A particle in a floor plan of 14 rectangles

· · A · · ·
· B C · · ·
· D E F · ·
G H I J K L
· M N · · ·

The columns are 1, 2, 2, 4, 1 and 2 wide, and the rows, from the top, 4, 2, 2, 3 and 1 high. Bound the lowest eigenvalue λ of the continuum −∇² in the lettered region, with ψ = 0 on its walls. How much does λ rise when one rectangle is removed?

Bounds, including those on each rise, are rounded outwards (lower ones down, upper ones up). Gaps and rises come from the printed bounds.

Enlarging the region lowers λ, so the enclosing 12×12 box gives λ ≥ π²(1/144 + 1/144) ≥ 0.1370. Rounding it into a disc of the same area 72 also lowers it (Faber–Krahn), so λ ≥ 2.4048²π/72 ≥ 0.2523. Along a wall-to-wall chord of length ℓ, the kinetic energy is at least π²/ℓ² per unit probability. Summed over the axis-parallel chords through a point, 1/ℓ² is 1/144 + 1/144 = 1/72 in I; 1/144 + 1/64 = 13/576 in E and H; 1/64 + 1/64 = 1/32 in D; 1/144 + 1/25 = 169/3600 in J; 1/64 + 1/25 = 89/1600 in F; 1/144 + 1/16 = 5/72 in C and N; and no less in A, B, G, K, L and M. So λ ≥ π²/72 ≥ 0.1370.

The inscribed 8×5 rectangle DEFHIJ gives λ ≤ 89π²/1600 ≤ 0.5490. A better trial state mixes the normalized ground states of three rectangles, each extended by zero: u₁ on DEFHIJ (8×5, level 0.5490), u₂ on BCDEHIMN (4×8, level 0.7711) and u₃ on GHIJKL (12×3, level 1.166). Where they overlap, (∫uᵢuⱼ, ∫∇uᵢ·∇uⱼ) is (0.540, 0.167) for u₁u₂; (0.662, 0.307) for u₁u₃; (0.317, 0.0708) for u₂u₃. These are rounded to the safe side, and ψ = 10u₁ + 4u₂ + u₃ has ∫ψ² ≥ 175.976 and ∫|∇ψ|² ≤ 88.47, so λ ≤ 0.5028.

Hersch's method gives each shared edge its own number p, and adds p∫ψ² over that edge to the energy on one side and −p∫ψ² on the other, which changes nothing in total. Each rectangle then separates into intervals with these Robin coefficients at their ends (∞ at walls), and λ is at least the lowest rectangle's level. The table gives each interval's two coefficients and its ground state, with rounded constants and coordinates measured within the rectangle, and adds up the exact levels, each rounded down.

rectangle | x ends: ground state | y ends: ground state | level ≥
A | (∞, ∞): sin(πx/2) | (−1.43, ∞): sinh(1.43(4−y)) | 2.467 − 2.045 = 0.422
B | (∞, −0.33): sin(0.488x) | (−0.39, ∞): sin(0.397(2−y)) | 0.238 + 0.157 = 0.395
C | (0.33, ∞): sin(0.952(2−x)) | (−0.74, 1.43): sinh(0.712(2−y) + 0.55) | 0.906 − 0.507 = 0.399
D | (∞, −0.22): sin(0.613x) | (−0.19, 0.39): sin(0.151(2−y) + 0.37) | 0.375 + 0.022 = 0.397
E | (0.22, 0.25): cos(0.466x − 0.44) | (−0.09, 0.74): sin(0.421(2−y) + 0.52) | 0.217 + 0.177 = 0.394
F | (−0.25, ∞): (4−x) | (−0.2, ∞): sin(0.632(2−y)) | 0.399
G | (∞, −1.22): sinh(0.831x) | (∞, ∞): sin(πy/3) | −0.690 + 1.096 = 0.406
H | (1.22, −0.2): sin(0.394x + 0.31) | (0.98, 0.19): sin(0.492y + 0.46) | 0.155 + 0.241 = 0.396
I | (0.2, 0.19): cos(0.428x − 0.44) | (1.14, 0.09): sin(0.460y + 0.38) | 0.182 + 0.211 = 0.393
J | (−0.19, 0.84): sin(0.0394(4−x) + 0.047) | (∞, 0.2): sin(0.627y) | 0.001 + 0.392 = 0.393
K | (−0.84, 0.89): sinh(0.829(1−x) + 1.7) | (∞, ∞): sin(πy/3) | −0.687 + 1.096 = 0.409
L | (−0.89, ∞): sinh(0.827(2−x)) | (∞, ∞): sin(πy/3) | −0.685 + 1.096 = 0.411
M | (∞, −0.25): sin(0.583x) | (∞, −0.98): sin(0.244y) | 0.339 + 0.059 = 0.398
N | (0.25, ∞): sin(0.918(2−x)) | (∞, −1.14): sinh(0.657y) | 0.843 − 0.432 = 0.411

Hence λ ≥ 0.393, set by I and J. Subdividing tightens this. Each row below uses the optimal p on its grid for the lower bound, and Rayleigh–Ritz with piecewise biquadratic functions for the upper one. Graded parts grow as 1:3:5:… from both ends.

parts per side | numbers p | functions | lower | upper | gap/upper | time
1 | 17 | 35 | 0.396 | 0.432 | 8.3% | 10 ms
2 equal | 90 | 181 | 0.406 | 0.427 | 4.9% | 30 ms
4 equal | 404 | 809 | 0.4147 | 0.4246 | 2.3% | 50 ms
8 equal | 1704 | 3409 | 0.4193 | 0.4239 | 1.1% | 0.2 s
8 graded | 1704 | 3409 | 0.4212 | 0.4235 | 0.54% | 0.2 s
16 graded | 6992 | 13985 | 0.42271 | 0.42333 | 0.15% | 1.0 s

The certificate's 0.393 closes 82% of the gap between Faber–Krahn's 0.2523 and the upper bound 0.42333.

Removing a rectangle can only raise λ. The same method encloses the new level, here for seven of the rectangles, favouring the well-occupied ones, beside the (uncertified) probability that each held before. Rises are measured from [0.42271, 0.42333].

removed | probability | lower | upper | rise
B | 1.0% | 0.4531 | 0.4543 | 7.0% to 7.5%
D | 6.5% | 0.5536 | 0.5554 | 30% to 32%
E | 17% | 0.7323 | 0.7357 | 72% to 75%
H, which cuts off G | 13% | 0.5894 | 0.5910 | 39% to 40%
I | 29% | 0.8394 | 0.8423 | 98% to 100%
J, which cuts off KL | 21% | 0.6529 | 0.6546 | 54% to 55%
M | 0.3% | 0.4459 | 0.4471 | 5.3% to 5.8%